Local energies of the frustrated Ising chain in a tilted field

Each site n ∈ ℤ has a spin ½, with Pauli matrices Xₙ, Yₙ, Zₙ, and

H = Σₙ [ZₙZₙ₊₁ + ZₙZₙ₊₂ − Xₙ − 0.5 Zₙ].

Bound the ground-state energy per site, e, by Barta's inequality with Jastrow functions.

Bounds are rounded outwards (lower ones down, upper ones and ⟨H⟩ up), but a fraction's decimal after ≈ is rounded to the nearest. Gaps come from the printed bounds.

No off-diagonal element in the z basis is positive. The ground state is then nonnegative, so for any ψ > 0, e is an average of the local energy Hψ/ψ per site over configurations, and at least its minimum.

For ψ = 1 the local energy is 0.5 on the repeated pattern ↑, 1.5 on ↓, −1 on ↑↓, −11/6 on ↑↑↓, −1.5 on ↑↓↓ and −2 on ↑↑↓↓, and a search of all patterns finds nothing lower than −2.

For ψ = Πₙ u^((1/2) Zₙ) v^((1/2) ZₙZₙ₊₁) w^((1/2) ZₙZₙ₊₂), lowering Zₙ multiplies ψ by u⁻¹ v^(−Zₙ₋₁ − Zₙ₊₁) w^(−Zₙ₋₂ − Zₙ₊₂) (with the values before the move).

pattern | local energy | at u = 5/4, v = 5/6, w = 5/7
↑ | 1.5 − u⁻¹v⁻²w⁻² | −0.7579
↓ | 2.5 − uv⁻²w⁻² | −1.0280
↑↓ | −0.5(u⁻¹v²w⁻² + uv²w⁻²) | −1.3951
↑↑↓ | −5/6 − (2/3)u⁻¹ − (1/3)uv²w² | −1.5143
↑↓↓ | −0.5 − (1/3)u⁻¹v²w² − (2/3)u | −1.4278
↑↑↓↓ | −1 − 0.5(u⁻¹w² + uw²) | −1.5230

Each piece of the local energy depends on at most five consecutive spins, so a configuration is a path through overlapping words, and the lowest is a cycle. The table shows a few, including the lowest from a search of them all, the pattern ↑↑↓↓, so e ≥ −597/392 ≈ −1.5230.

A matrix-product state of bond dimension 32 gives e ≤ −1.356. Each row below optimizes one factor for every product of z components of its type. The factors printed above were simplified, so a row of the same type can do better. A gap is the distance to −1.356 as a fraction of |e| ≈ 1.356.

products | factors | e ≥ | gap | some lowest patterns | ⟨H⟩ in ψ | time
one site | 1 | −2 | 47% | ↑↑↓↓ | −0.99999 | 0.01 s
pairs, distance ≤ 1 | 2 | −2 | 47% | ↑↑↓↓ | −0.99999 | 0.01 s
pairs, distance ≤ 2 | 3 | −1.490 | 9.9% | ↓, ↑↓, ↑↑↓ | −1.311 | 0.01 s
pairs, distance ≤ 3 | 4 | −1.456 | 7.4% | ↑, ↓, ↑↓ | −1.339 | 0.01 s
pairs, distance ≤ 4 | 5 | −1.429 | 5.4% | ↑↑↓↑↑↓↓, ↑↑↓↑↓↑↓, ↑↑↑↓↑↓↓↓↑↓ | −1.344 | 0.03 s
pairs, distance ≤ 5 | 6 | −1.419 | 4.6% | ↓, ↑↑↑↓↑↑↓, ↑↑↓↑↑↓↓ | −1.3492 | 0.06 s
pairs, distance ≤ 6 | 7 | −1.419 | 4.6% | ↓, ↑↑↑↓↑↑↓, ↑↑↓↑↑↓↓ | not computed | 0.1 s
degree ≤ 4, distance ≤ 4 | 15 | −1.407 | 3.8% | ↑↓, ↑↑↑↓↑↑↓, ↑↑↓↑↑↓↓ | −1.345 | 0.09 s
degree ≤ 4, distance ≤ 5 | 26 | −1.389 | 2.4% | ↑, ↓, ↑↑↑↑↑↓↓ | −1.3531 | 0.5 s

So local energies and that state give −1.389 ≤ e ≤ −1.356. The lower bound comes from the optimized factors of the row “degree ≤ 4, distance ≤ 5”, by a separate certificate that is not printed. For comparison, locally translation-invariant density matrices on six spins give e ≥ −1.388 (0.1 s). Altogether, with those density matrices, −1.388 ≤ e ≤ −1.356.